A stack of four layers of electrons and holes

Fermions with the Coulomb interaction fill parallel planes, each with density 1/(πr_s²) and a neutralizing background in that plane, with no tunnelling. In Hartree units, we bound the ground-state energy per particle, ε, for d = 6, 10 and 20.

Layer | Height z | Charge | r_s | Flavours | Principal masses
1 | 0 | −1 | 8 | 2 | 2
2 | d | −1 | 10 | 4 | 0.5
3 | 2d | 1 | 20 | 2 | 1
4 | 3d | 1 | 10 | 4 | 2, 8

Bounds on ε are rounded outwards (lower ones down, upper ones up). Gaps and the trial's gain come from the printed numbers.

A layer with ν flavours has kinetic energy at least t = 1/(ν m r_s²), and its Fermi sea has the exchange energy −8/(3π√ν r_s), with m the masses' geometric mean and exchange reduced by the ellipse. From above, each layer is independently a sea, a polarized sea or a crystal (a polarized determinant of Gaussians on a triangular lattice). Let x be its share of the particles.

Layer | Share x | t | Exchange | Best state | Kinetic | Potential
1 | 25/61 | 0.00391 | −0.0750 | crystal | 0.01565 | −0.12425
2 | 16/61 | 0.00500 | −0.0424 | crystal | 0.02519 | −0.09167
3 | 4/61 | 0.00125 | −0.0300 | crystal | 0.00592 | −0.05065
4 | 16/61 | 0.000625 | −0.0412 | crystal | 0.00865 | −0.10277
So Σxt = 0.00316 and ε ≤ −0.0895.

From below (Onsager, Lieb–Narnhofer), smear each charge of layer i, and its background, over a ball of radius Rᵢ, and let zᵢⱼ be the layers' distances. By Newton's theorem that can only lower repulsion, and leaves attraction alone if Rᵢ + Rⱼ ≤ zᵢⱼ. The smeared energy is positive, once the self-energies 3x/(5R) are added. A sheet's potential is −2πn|z|, so unsmearing the backgrounds costs xᵢ⟨|zᵢⱼ + h − h′| − zᵢⱼ⟩/r_s,j² for each ordered pair of layers, h and h′ being heights in their balls. Within a layer that's 18xR/(35r_s²). For hollow shells 3/5 and 18/35 become 1/2 and 2/3.

d = 6 | 1 | 2 | 3 | 4
R | 7.8 | 3.8 | 2.2 | 8.2
R/r_s | 0.98 | 0.38 | 0.11 | 0.82
self-energy | 0.03153 | 0.04142 | 0.01788 | 0.01919
own background | 0.02569 | 0.00513 | 0.00019 | 0.01106
Opposite charges about touch for 2–3 (3.8 + 2.2 ≤ 6) and 2–4 (3.8 + 8.2 ≤ 12). The overlap 1–2 (7.8 + 3.8 > 6) costs 0.00127 and 3–4 (2.2 + 8.2 > 6) costs 0.00015. So ε ≥ 0.00316 − 0.11002 − 0.04207 − 0.00142, which certifies −0.1504.

d = 10 | 1 | 2 | 3 | 4
R | 8.4 | 6.2 | 3.8 | 10.7
R/r_s | 1.1 | 0.62 | 0.19 | 1.1
self-energy | 0.02927 | 0.02538 | 0.01035 | 0.01471
own background | 0.02766 | 0.00836 | 0.00032 | 0.01443
Opposite charges about touch for 2–3 (6.2 + 3.8 ≤ 10). The overlap 1–2 (8.4 + 6.2 > 10) costs 0.00019 and 3–4 (3.8 + 10.7 > 10) costs 0.00004. So ε ≥ 0.00316 − 0.07971 − 0.05077 − 0.00023, which certifies −0.1276.

d = 20 | 1 | 2 | 3 | 4
R | 8.6 | 9.8 | 10.2 | 10.8
R/r_s | 1.1 | 0.98 | 0.51 | 1.1
self-energy | 0.02859 | 0.01606 | 0.00386 | 0.01457
own background | 0.02832 | 0.01322 | 0.00086 | 0.01457
Opposite charges about touch for 2–3 (9.8 + 10.2 ≤ 20). The overlap 3–4 costs less than 0.00001. So ε ≥ 0.00316 − 0.06308 − 0.05697 − 0.00001, which certifies −0.1169.

ε ≥ | d = 6 | d = 10 | d = 20
equal shells | −0.1872 (R = 3) | −0.1363 (R = 5) | −0.1224 (R = 8)
unequal shells | −0.1454 | −0.1277 | −0.1207
unequal balls | −0.1504 | −0.1276 | −0.1169
best gap/0.0927, the trial's gain over Σxt | 60% | 41% | 30%